Forces and potentials from energy bounds for ¹A′ and ³A′ in He₂H³⁺ (triangle with sides R and 3R/2 at 90°, R = 1.25 bohr)

Two electrons move in the continuum around fixed nuclei: H is a distance R from He(1) and He(2) is 3R/2 from it, at an angle of 90°, where R = 1.25. In atomic units Ĥ = h₁ + h₂ + 1/r₁₂, with h = −∇²/2 − 1/r_H − 2/r_He(1) − 2/r_He(2). Energies omit the nuclear repulsion, 2/1.25 + 4/1.875 + 2/2.253 ≈ 4.621. The point group is Cs, with H at (1.25, 0, 0), He(1) at (0.25, −0.75, 0) and He(2) at (−0.88, 0.75, 0). In each of the sectors ¹A′ (totally symmetric) and ³A′, the levels are E₀ ≤ E₁ ≤ …, with each multiplet counted once. What does an enclosure of E₀ prove about the exact state?

Bounds are rounded outwards (lower ones and ρ down, upper ones up), and the factor 2λ + 2c − s is rounded up. Relative widths come from the printed numbers.

Certified lower bounds on the levels of h include −3.996 (1a′), −3.377 (2a′), −2.306 (3a′) and −1.691 (4a′). Their sums bound the levels of Ĥ, as the repulsion is positive. Bazley's projection, 1/r₁₂ ≥ (Q r₁₂ Q)⁻¹ with Q spanned by the pairs of 40 orbitals, restores part of it:

sector | some low configurations without repulsion | Bazley's E₀ ≥ | Bazley's E₁ ≥
¹A′ | (1a′)² −7.992, 1a′ 2a′ −7.373, (2a′)² −6.754 | −7.140 | −6.461
³A′ | 1a′ 2a′ −7.373, 1a′ 3a′ −6.302, 1a′ 4a′ −5.687 | −6.838 | −5.725

A normalized ψ of K correlated Gaussians has λ = ⟨Ĥ⟩ and r = (Ĥ − λ)ψ. Even with half its kinetic energy, h is certified to stay above −6.3. So with T the electrons' kinetic energy and any s > 0, Ĥ + c ≥ (T + s)/2 for c = 12.6 + s/2. Given ρ ≤ E₁ and μ ≥ ⟨r|(Ĥ + c)⁻¹|r⟩, the weighted Temple inequality bounds λ − E₀ by ε = μ(ρ + c)/(ρ − λ). Where Bazley's bound on E₀ is closer, ε is the distance to that. The part χ of ψ orthogonal to the exact state lies above ρ and has ⟨χ|Ĥ − E₀|χ⟩ ≤ ε, so ‖χ‖² ≤ b = ε/(ρ − λ) and ⟨χ|T|χ⟩ ≤ τ = 2ε + (2λ + 2c − s)b. By hydrogen's inequality ⟨χ|1/r|χ⟩ ≤ ‖χ‖‖∇χ‖, its 1/r₁₂ is at most √(bτ), and its Σ1/r over both electrons twice that. For an operator A ≥ 0, √⟨A⟩ obeys the triangle inequality, so the exact mean lies between the two values (√⟨ψ|A|ψ⟩ ± √⟨χ|A|χ⟩)², once the larger is divided by 1 − b. Each step is rounded outwards, with μ covering the rounding of λ, and each ± has one more unit in its last digit for the rounding of the root before it.

¹A′ has ρ = −6.461, s = 2 and c = 13.6. Some smaller bases give:

K | λ | μ | ε | b | τ | √(T in ψ) ± √τ | exact T
32 | −7.1063 | 0.00699 | 0.0337 | 0.0523 | 0.643 | 1.844 ± 0.803 | [1.0, 7.4]
64 | −7.1086 | 0.00105 | 0.0116 | 0.0180 | 0.222 | 1.844 ± 0.473 | [1.8, 5.5]
128 | −7.10895 | 0.000114 | 0.00126 | 0.00195 | 0.0240 | 1.844 ± 0.156 | [2.8, 4.1]

At K = 256 (47 s), λ = −7.108996 and μ = 1.42×10⁻⁵. Rounding up, ε = 0.000157, b = 0.000157/0.647996 = 0.000243, τ = 2·0.000157 + 10.99·0.000243 = 0.00299 and √(bτ) = 0.000853.

A | mean in ψ | its root ± √(bound in χ) | exact mean | relative width
T | 3.40197 | 1.8444 ± 0.0548 | [3.20, 3.61] | 12%
1/r₁₂ | 0.72453 | 0.8512 ± 0.0294 | [0.67, 0.78] | 15%
Σ1/r_H | 1.48086 | 1.2169 ± 0.0415 | [1.38, 1.59] | 14%
Σ1/r_He(1) | 2.72728 | 1.6514 ± 0.0415 | [2.59, 2.87] | 10%
Σ1/r_He(2) | 2.15003 | 1.4663 ± 0.0415 | [2.03, 2.28] | 12%

³A′ has ρ = −5.725, s = 2 and c = 13.6. Some smaller bases give:

K | λ | μ | ε | b | τ | √(T in ψ) ± √τ | exact T
32 | −6.8263 | 0.00281 | 0.0117 | 0.0107 | 0.147 | 2.071 ± 0.385 | [2.8, 6.1]
64 | −6.82743 | 0.000366 | 0.00262 | 0.00238 | 0.0328 | 2.071 ± 0.183 | [3.5, 5.1]
128 | −6.827564 | 4.95×10⁻⁵ | 0.000354 | 0.000322 | 0.00443 | 2.0712 ± 0.0667 | [4.01, 4.58]

At K = 256 (47 s), λ = −6.8275802 and μ = 6.62×10⁻⁶. Rounding up, ε = 0.0000473, b = 0.0000473/1.1025802 = 4.29×10⁻⁵, τ = 2·0.0000473 + 11.55·4.29×10⁻⁵ = 0.000591 and √(bτ) = 0.000160.

A | mean in ψ | its root ± √(bound in χ) | exact mean | relative width
T | 4.28994 | 2.0712 ± 0.0245 | [4.18, 4.40] | 5.1%
1/r₁₂ | 0.52770 | 0.7264 ± 0.0128 | [0.509, 0.547] | 7.2%
Σ1/r_H | 1.36864 | 1.1699 ± 0.0180 | [1.326, 1.412] | 6.3%
Σ1/r_He(1) | 2.55783 | 1.5993 ± 0.0180 | [2.50, 2.62] | 4.7%
Σ1/r_He(2) | 2.58046 | 1.6064 ± 0.0180 | [2.52, 2.64] | 4.7%

The total energy E is E₀ ∈ [λ − ε, λ] plus the centres' own [4.6208, 4.6209]. The virial theorem gives the force on a uniform stretch, −R dE/dR = E + ⟨T⟩:

state | E | E + ⟨T⟩ | dE/dR | the frame tends to
¹A′ | [−2.4884, −2.4880] | [0.7116, 1.1220] | [−0.90, −0.56] | expand
³A′ | [−2.2069, −2.2066] | [1.9731, 2.1934] | [−1.76, −1.57] | expand

The exact means are ordered (with overlapping ones in braces) as follows.
T: ¹A′ < ³A′
1/r₁₂: ³A′ < ¹A′
Σ1/r_H: {³A′, ¹A′}
Σ1/r_He(1): {³A′, ¹A′}
Σ1/r_He(2): ¹A′ < ³A′